Grand potential of free fermions on a three-dimensional net with coordination 2, 4 and 5 at T = 1

The infinite net has sites A to E in each cell (r₁,r₂,r₃). The bonds are A–B, A–B(0,−1,0), A–D, A–E(0,0,−1), A–E(0,−1,−1), B–C(1,0,0), B–E, C–D, D–E, D–E(0,−1,0) and their translates, where a bare letter means cell 0. Spinless fermions hop with the one-particle matrix h, whose elements are −1 on every bond, at zero chemical potential. With Boltzmann's constant 1, bound W = −T ln 2 − Ω, where Ω is the grand potential per site.

Bounds are rounded outwards (lower ones down, upper ones up), and the gaps between them come from the printed numbers. The factor by which the site weights grow is rounded up to a multiple of 1/2.

Over h's eigenvalues ε, Ω = ⟨ε⟩/2 − T⟨ln 2cosh(ε/2T)⟩. So W is the mean of g(x) = ln cosh((1/2)√x) over the spectrum of x = h². As a sum of T ln(1 + x/ν²) over Matsubara frequencies ν, g has derivatives of alternating sign. The absolute entries of h map the site weights (5, 4, 2, 4, 5) to (22, 17, 8, 17, 22), at most 9/2 times as much, so x ≤ 81/4.

Summing the squares in a row of hᵏ gives the diagonal of h²ᵏ.
At A and E, h²: 5×1² = 5; h⁴: 5² + 5×2² + 7×1² = 52; h⁶: 2×11² + 3×10² + 4×4² + 2×3² + 7×2² + 7×1² = 659.
At B and D, h²: 4×1² = 4; h⁴: 4² + 3×2² + 7×1² = 35; h⁶: 3×10² + 5² + 2×4² + 2×3² + 6×2² + 13×1² = 412.
At C, h²: 2×1² = 2; h⁴: 2² + 6×1² = 10; h⁶: 2×5² + 6×2² + 12×1² = 86; h⁸: 6×11² + 10² + 4×4² + 4×3² + 14×2² + 16×1² = 998.

For k = 0, 1, …, the moments mₖ = ⟨xᵏ⟩ begin 1, 4, 184/5, 2228/5, 30424/5, 88648, 6724768/5, 20985332. The means of (81/4 − x)xᵏ begin 65/4, 221/5, 1498/5, 14693/5, 172846/5, 2250842/5.

A Gauss, Radau or Lobatto rule replaces the spectrum by a few weighted nodes with the same moments up to order K, fixing none, one or both ends of x's range as nodes. The others are the roots of a polynomial that is orthogonal under the weight which vanishes at those ends. The rule integrates a Hermite interpolant of g, whose remainder has one sign, so rules with a node at 0 give lower bounds and the others upper bounds.
K = 1: Lobatto gives (65/81) g(0) + (16/81) g(81/4), so W ≥ 0.309.
   Gauss gives g(4), so W ≤ 0.434.
K = 2: Radau gives (13/23) g(0) + (10/23) g(46/5), so W ≥ 0.378.
   Radau gives 0.9270 g(68/25) + (128/1753) g(81/4) ≈ 0.2848 + 0.1145, so W ≤ 0.400.
K = 3: Lobatto gives 0.4805 g(0) + 0.48404 g(1498/221) + 0.035509 g(81/4) ≈ 0 + 0.32915 + 0.05567, so W ≥ 0.3848.
   Gauss, from the roots of 130x² − 1865x + 2676, gives 0.7856 g(1.617) + 0.21444 g(12.729) ≈ 0.1491 + 0.2399, so W ≤ 0.3890.
K = 4: Radau, from the roots of 223x² − 4136x + 13209, gives 0.3688 g(0) + 0.4947375 g(4.100013) + 0.13647 g(14.447) ≈ 0 + 0.21930 + 0.16778, so W ≥ 0.38708.
   Radau, from the roots of 97162x² − 1150331x + 1337532, gives 0.726449 g(1.30703) + 0.256120 g(10.5323) + 0.01743 g(81/4) ≈ 0.11274 + 0.24786 + 0.02733, so W ≤ 0.38793.
K = 5: Lobatto, from the roots of 334383x² − 5396284x + 14346353, gives 0.3263 g(0) + 0.49647 g(3.3568) + 0.16810 g(12.781) + 0.009134 g(81/4) ≈ 0 + 0.18439 + 0.18861 + 0.01432, so W ≥ 0.38732.
   Gauss, from the roots of 24357x³ − 570214x² + 3142226x − 2438508, gives 0.62389 g(0.92526) + 0.28250 g(6.9770) + 0.093610 g(15.508) ≈ 0.06954 + 0.19673 + 0.12124, so W ≤ 0.38751.

Gaps are relative to the last row's midpoint, W ≈ 0.387, and K = 9 is skipped.
K | W ≥ | W ≤ | gap/W
6 | 0.387417 | 0.387459 | 0.011%
7 | 0.3874282 | 0.3874376 | 0.0024%
8 | 0.3874327 | 0.3874350 | 0.00059%
10 | 0.38743361 | 0.38743374 | 3.4×10⁻⁵%
These rules and 14 exact moments took 0.6 s. The high-temperature series begins 1/2 − 23/120 + 557/3600 − 64651/403200 ≈ 0.3027. At K = 8, knowing only x ≤ 81/2 gives W ≤ 0.3874361, and having no ceiling W ≤ 0.3874376, which multiply the gap by 1.5 and 2.1.

Now reverse the hopping's sign on the bond A–B and its translates.
At A, h²: 5×1² = 5; h⁴: 5² + 2×2² + 7×1² = 40; h⁶: 2×9² + 2×8² + 6² + 6×2² + 9×1² = 359.
At B, h²: 4×1² = 4; h⁴: 4² + 2² + 7×1² = 27; h⁶: 2×8² + 6² + 5² + 2×2² + 15×1² = 212.
At C, h²: 2×1² = 2; h⁴: 2² + 6×1² = 10; h⁶: 2×5² + 3×2² + 12×1² = 74.
At D, h²: 4×1² = 4; h⁴: 4² + 2×2² + 7×1² = 31; h⁶: 10² + 2×8² + 5² + 6×2² + 15×1² = 292.
At E, h²: 5×1² = 5; h⁴: 5² + 3×2² + 7×1² = 44; h⁶: 10² + 2×9² + 2×8² + 7×2² + 9×1² = 427.
The moments become 1, 4, 152/5, 1364/5, 13208/5, 26888, …, first differing at m₂. With the same K for both models, it takes K = 3 to prove that this lowers Ω, by W ≥ 0.3957 against the old bound, W ≤ 0.3890.